A Jastrow factor for the transverse-field Ising model on a graph of seven sites and nine bonds

Each site has a spin ½ with Pauli matrices X, Y, Z, and a string is a product of these. Enclose the lowest eigenvalue E₀ of
  (a) H = −Z₁Z₂ − Z₁Z₃ − Z₂Z₄ − Z₂Z₅ − Z₃Z₄ − Z₃Z₆ − Z₄Z₇ − Z₅Z₆ − Z₅Z₇ − 3X₁ − 3X₂ − 3X₃ − 3X₄ − 3X₅ − 3X₆ − 3X₇
  (b) H = Z₁Z₂ + Z₁Z₃ − Z₂Z₄ + Z₂Z₅ + Z₃Z₄ − Z₃Z₆ + Z₄Z₇ − Z₅Z₆ + Z₅Z₇ − 3X₁ − 5X₂ − 5X₃ − 5X₄ − 5X₅ − 2X₆ − 3X₇

Bounds are rounded outwards (lower ones down, upper ones up). Percentages come from the rounded numbers as printed.

(a) Call a bond broken if its ZZ term is positive, and let ψ be the product of a factor x for each broken bond. No off-diagonal element of H is positive, so the least value of Hψ/ψ is a lower bound (Barta). Flipping a spin multiplies ψ by x for each of its bonds that breaks, and by 1/x for each that heals. Divide the size of each ZZ coupling into shares for its first and second site. Then Hψ/ψ is a sum over sites of a field term, the coefficient of X times those factors, and a bond term, the shares of the broken bonds minus those of the others. Each site can be minimized separately. Take
bond | x | shares of its two sites
1–2 | 4/5 | 1/2, 1/2
1–3 | 6/7 | 1/2, 1/2
2–4 | 7/8 | 1/2, 1/2
2–5 | 7/8 | 1/2, 1/2
3–4 | 7/8 | 1/2, 1/2
3–6 | 4/5 | 1/2, 1/2
4–7 | 4/5 | 1/2, 1/2
5–6 | 4/5 | 1/2, 1/2
5–7 | 6/7 | 1/2, 1/2
Each line names a site's bonds, and gives its field term plus its bond term for every pattern, in binary order with 1 for broken (00, 01, 10, 11 for two bonds):
  sites 1 (1–2, 1–3) and 7 (4–7, 5–7), x = (4/5, 6/7), shares (1/2, 1/2): −72/35 − 1, −14/5, −45/14, −35/8 + 1; least −27/8
  site 2 (1–2, 2–4, 2–5), x = (4/5, 7/8, 7/8), shares (1/2, 1/2, 1/2): −147/80 − 3/2, −12/5 − 1/2, −12/5 − 1/2, −768/245 + 1/2, −735/256 − 1/2, −15/4 + 1/2, −15/4 + 1/2, −240/49 + 3/2; least −333/98
  site 3 (1–3, 3–4, 3–6), x = (6/7, 7/8, 4/5), shares (1/2, 1/2, 1/2): −9/5 − 3/2, −45/16 − 1/2, −576/245 − 1/2, −180/49 + 1/2, −49/20 − 1/2, −245/64 + 1/2, −16/5 + 1/2, −5 + 3/2; least −7/2
  site 4 (2–4, 3–4, 4–7), x = (7/8, 7/8, 4/5), shares (1/2, 1/2, 1/2): −147/80 − 3/2, −735/256 − 1/2, −12/5 − 1/2, −15/4 + 1/2, −12/5 − 1/2, −15/4 + 1/2, −768/245 + 1/2, −240/49 + 3/2; least −333/98
  site 5 (2–5, 5–6, 5–7), x = (7/8, 4/5, 6/7), shares (1/2, 1/2, 1/2): −9/5 − 3/2, −49/20 − 1/2, −45/16 − 1/2, −245/64 + 1/2, −576/245 − 1/2, −16/5 + 1/2, −180/49 + 1/2, −5 + 3/2; least −7/2
  site 6 (3–6, 5–6), x = (4/5, 4/5), shares (1/2, 1/2): −48/25 − 1, −3, −3, −75/16 + 1; least −59/16
So E₀ ≥ −27/8 − 333/98 − 7/2 − 333/98 − 7/2 − 59/16 − 27/8 ≥ −24.2335.

For an upper bound, take these blocks side by side (unnormalized, with Z = 1 on ↑):
  5|↑↑⟩ + 4|↑↓⟩ + 4|↓↑⟩ + 5|↓↓⟩ on sites 1 and 2, with ⟨X₁⟩ = ⟨X₂⟩ = 40/41, ⟨Z₁⟩ = ⟨Z₂⟩ = 0, ⟨Z₁Z₂⟩ = 9/41
  6|↑↑↑⟩ + 5|↑↑↓⟩ + 5|↑↓↑⟩ + 4|↑↓↓⟩ + 4|↓↑↑⟩ + 5|↓↑↓⟩ + 5|↓↓↑⟩ + 6|↓↓↓⟩ on sites 3, 4 and 6, with ⟨X₃⟩ = 49/51, ⟨Z₃⟩ = ⟨Z₄⟩ = ⟨Z₆⟩ = 0, ⟨X₄⟩ = ⟨X₆⟩ = 50/51, ⟨Z₃Z₄⟩ = ⟨Z₃Z₆⟩ = 10/51
  5|↑↑⟩ + 4|↑↓⟩ + 4|↓↑⟩ + 5|↓↓⟩ on sites 5 and 7, with ⟨X₅⟩ = ⟨X₇⟩ = 40/41, ⟨Z₅⟩ = ⟨Z₇⟩ = 0, ⟨Z₅Z₇⟩ = 9/41
A term's mean is the product of its parts' means in the blocks. This gives ⟨H⟩ = −9/41 − 10/51 − 10/51 − 9/41 − 3·(40/41) − 3·(40/41) − 3·(49/51) − 3·(50/51) − 3·(40/41) − 3·(50/51) − 3·(40/41) ≤ −21.3032.

Hence −24.2335 ≤ E₀ ≤ −21.3032, a gap of 14% of the trial energy's depth below the spectrum's mean (at 0). Numerically (uncertified) E₀ ≈ −21.7988, so the lower bound has 83% of the slack.

(b) Take
bond | x | shares of its two sites
1–2 | 6/7 | 1/4, 3/4
1–3 | 7/8 | 1/4, 3/4
2–4 | 7/8 | 1/2, 1/2
2–5 | 7/8 | 1/2, 1/2
3–4 | 7/8 | 1/2, 1/2
3–6 | 7/8 | 3/4, 1/4
4–7 | 6/7 | 3/4, 1/4
5–6 | 7/8 | 3/4, 1/4
5–7 | 7/8 | 3/4, 1/4
The site terms are
  sites 1 (1–2, 1–3) and 7 (4–7, 5–7), x = (6/7, 7/8), shares (1/4, 1/4): −9/4 − 1/2, −144/49, −49/16, −4 + 1/2; least −7/2
  site 2 (1–2, 2–4, 2–5), x = (6/7, 7/8, 7/8), shares (3/4, 1/2, 1/2): −105/32 − 7/4, −30/7 − 3/4, −30/7 − 3/4, −1920/343 + 1/4, −1715/384 − 1/4, −35/6 + 3/4, −35/6 + 3/4, −160/21 + 7/4; least −493/84
  site 3 (1–3, 3–4, 3–6), x = (7/8, 7/8, 7/8), shares (3/4, 1/2, 3/4): −1715/512 − 2, −35/8 − 1/2, −35/8 − 1, −40/7 + 1/2, −35/8 − 1/2, −40/7 + 1, −40/7 + 1/2, −2560/343 + 2; least −1874/343
  site 4 (2–4, 3–4, 4–7), x = (7/8, 7/8, 6/7), shares (1/2, 1/2, 3/4): −105/32 − 7/4, −1715/384 − 1/4, −30/7 − 3/4, −35/6 + 3/4, −30/7 − 3/4, −35/6 + 3/4, −1920/343 + 1/4, −160/21 + 7/4; least −493/84
  site 5 (2–5, 5–6, 5–7), x = (7/8, 7/8, 7/8), shares (1/2, 3/4, 3/4): −1715/512 − 2, −35/8 − 1/2, −35/8 − 1/2, −40/7 + 1, −35/8 − 1, −40/7 + 1/2, −40/7 + 1/2, −2560/343 + 2; least −1874/343
  site 6 (3–6, 5–6), x = (7/8, 7/8), shares (1/4, 1/4): −49/32 − 1/2, −2, −2, −128/49 + 1/2; least −207/98
So E₀ ≥ −7/2 − 493/84 − 1874/343 − 493/84 − 1874/343 − 207/98 − 7/2 ≥ −31.7775.

For an upper bound, take these blocks side by side:
  5|↑↑↑⟩ + 6|↑↑↓⟩ + 6|↑↓↑⟩ + 7|↑↓↓⟩ + 7|↓↑↑⟩ + 6|↓↑↓⟩ + 6|↓↓↑⟩ + 5|↓↓↓⟩ on sites 1, 2 and 3, with ⟨X₁⟩ = 71/73, ⟨X₂⟩ = ⟨X₃⟩ = 72/73, ⟨Z₂⟩ = ⟨Z₃⟩ = 0, ⟨Z₁Z₂⟩ = ⟨Z₁Z₃⟩ = −12/73
  |↑⟩ + |↓⟩ on site 4, with ⟨X₄⟩ = 1, ⟨Z₄⟩ = 0
  4|↑↑↑⟩ + 5|↑↑↓⟩ + 4|↑↓↑⟩ + 4|↑↓↓⟩ + 4|↓↑↑⟩ + 4|↓↑↓⟩ + 5|↓↓↑⟩ + 4|↓↓↓⟩ on sites 5, 6 and 7, with ⟨X₅⟩ = ⟨X₆⟩ = ⟨X₇⟩ = 72/73, ⟨Z₅⟩ = ⟨Z₆⟩ = ⟨Z₇⟩ = 0, ⟨Z₅Z₆⟩ = 9/73, ⟨Z₅Z₇⟩ = −9/73
This gives ⟨H⟩ = −12/73 − 12/73 − 9/73 − 9/73 − 3·(71/73) − 5·(72/73) − 5·(72/73) − 5 − 5·(72/73) − 2·(72/73) − 3·(72/73) = −2060/73 ≤ −28.2191.

Hence −31.7775 ≤ E₀ ≤ −28.2191, a gap of 13% of the trial energy's depth below the spectrum's mean (at 0). Numerically E₀ ≈ −28.5399, so the lower bound has 91% of the slack.